One electron on the bare nuclei of C₃H₈Si (SMILES C/C=C\[SiH3])

The 12 nuclei of C₃H₈Si are fixed by this idealized Z-matrix, in bohr and degrees:
C1
C2 C1 2.85
C3 C2 2.55 C1 128
Si4 C3 3.45 C2 130 C1 0
H5 C1 2.05 C2 110 C3 120
H6 C1 2.05 C2 113 C3 0
H7 C1 2.05 C2 110 C3 −120
H8 C2 2.05 C1 114 H5 −60
H9 C3 2.05 C2 118 C1 180
H10 Si4 2.8 C3 110 C2 60
H11 Si4 2.8 C3 110 C2 −60
H12 Si4 2.8 C3 109 C2 180
One nonrelativistic electron in ℝ³ has H = −½Δ − Σ Zᵢ/rᵢ in atomic units. We enclose the deepest levels of this ion, C₃H₈Si³⁹⁺.

Bounds are rounded outwards (lower ones down, upper ones up). Percentages come from the printed numbers.

Near a nucleus Z, the other 11 attract by Φ + U₁ + U₂ + …, where the multipole Uₗ has the angular mean square (Mₗrˡ)²/(2l+1), so M₁ is the field. Its 1s level should be near e = −Z²/2 − Φ. Distances are shown rounded, but all sums use them unrounded.
Si4: Φ = 6/6.53 + 6/5.45 + 6/3.45 + 2×1/7.90 + 1/5.70 + 1/7.26 + 1/4.63 + 3×1/2.8 ≈ 5.612, so e ≈ −103.612. The fields, 0.50 from C3, 0.20 from C2, 0.14 from C1, 0.13 from H10 and 7 more, combine to M₁ = 0.785; M₂ = 0.152 and M₃ = 0.074.

Cutting space into disjoint balls and their exterior, with Neumann conditions, lowers every level. For a nucleus alone in a ball of radius d, the slopes of hydrogen's regular s and p solutions at Zd give floors, in units of Z²: Si (d = 1) has its first two levels above −0.501×196 and −0.127×196; C (d = 0.7) has no level under −0.522×36; H (d = 0.6) has no level under −2.557. In Si4's ball the others attract by at most Σ Z/(distance − 1) ≈ 6/5.53 + 6/4.45 + 6/2.45 + 2×1/6.90 + 1/4.70 + 1/6.26 + 1/3.63 + 3×1/1.8, which rounds up to 7.5. The exterior's potential is harmonic, so it is lowest on some ball's surface. For each ball, here are that attraction, the floors under its first two levels, and the floor under the potential on its surface.
ball | others | first | second | surface
C1 | 9.8 | −28.6 | – | −18.4
C2 | 11.5 | −30.3 | – | −20.1
C3 | 12.1 | −30.9 | – | −20.7
Si4 | 7.5 | −105.7 | −32.4 | −21.5
H9 (the worst H) | 11.7 | −14.3 | – | −13.4
So at most one level lies under ρ = −32.4, set by Si4's second level, and the ground energy is at least −105.7, against −800 for the united atom. The balls tried give no ρ a full hartree above the 1s levels of C, so those aren't enclosed.

With that count, Temple's lower bound lies about σ²/(−32.4 − e) under the energy of a trial function with variance σ². A plain 1s has σ² ≈ M₁²/Z² + 9M₂²/2Z⁴ + 45M₃²/Z⁶. The factor 1 + Σ Uₗ(1/(lZ²) + r/((l+1)Z)), over l ≤ L, cancels those multipoles and gains about 9M₁²/4Z⁴ + 15M₂²/2Z⁶ + 525M₃²/8Z⁸.
Si4: σ² ≈ 0.785²/196 + 0.152²/8537 + 0.074²/167323 ≈ 0.0031, and with every remainder bounded it is at most 0.0032, costing 0.0032/71.2 = 4.5×10⁻⁵. Polarizing gains 3.6×10⁻⁵ + 2.3×10⁻⁸ + 2.4×10⁻¹⁰, and leaves σ² ≤ 3.0×10⁻⁶, 4.4×10⁻⁸, 9.6×10⁻⁹ for L = 1, 2, 3.

Temple's and Ritz's bounds take 0.1 s of interval arithmetic. The table has the level's enclosure without polarization, its widths before rounding as L grows, and the best enclosure.
level | near | L=0 | widths at L=1, 2, 3 | best | width/Φ
1 | Si4 | [−103.611907, −103.611861] | 4×10⁻⁸, 6×10⁻¹⁰, 1×10⁻¹⁰ | [−103.611898066, −103.611898065] | 2×10⁻⁸%

To more digits Si4's e is in [−103.6118620, −103.6118619], so level 1 lies between 3.60×10⁻⁵ and 3.62×10⁻⁵ below it. The balls' −105.7 was 2.0% too low.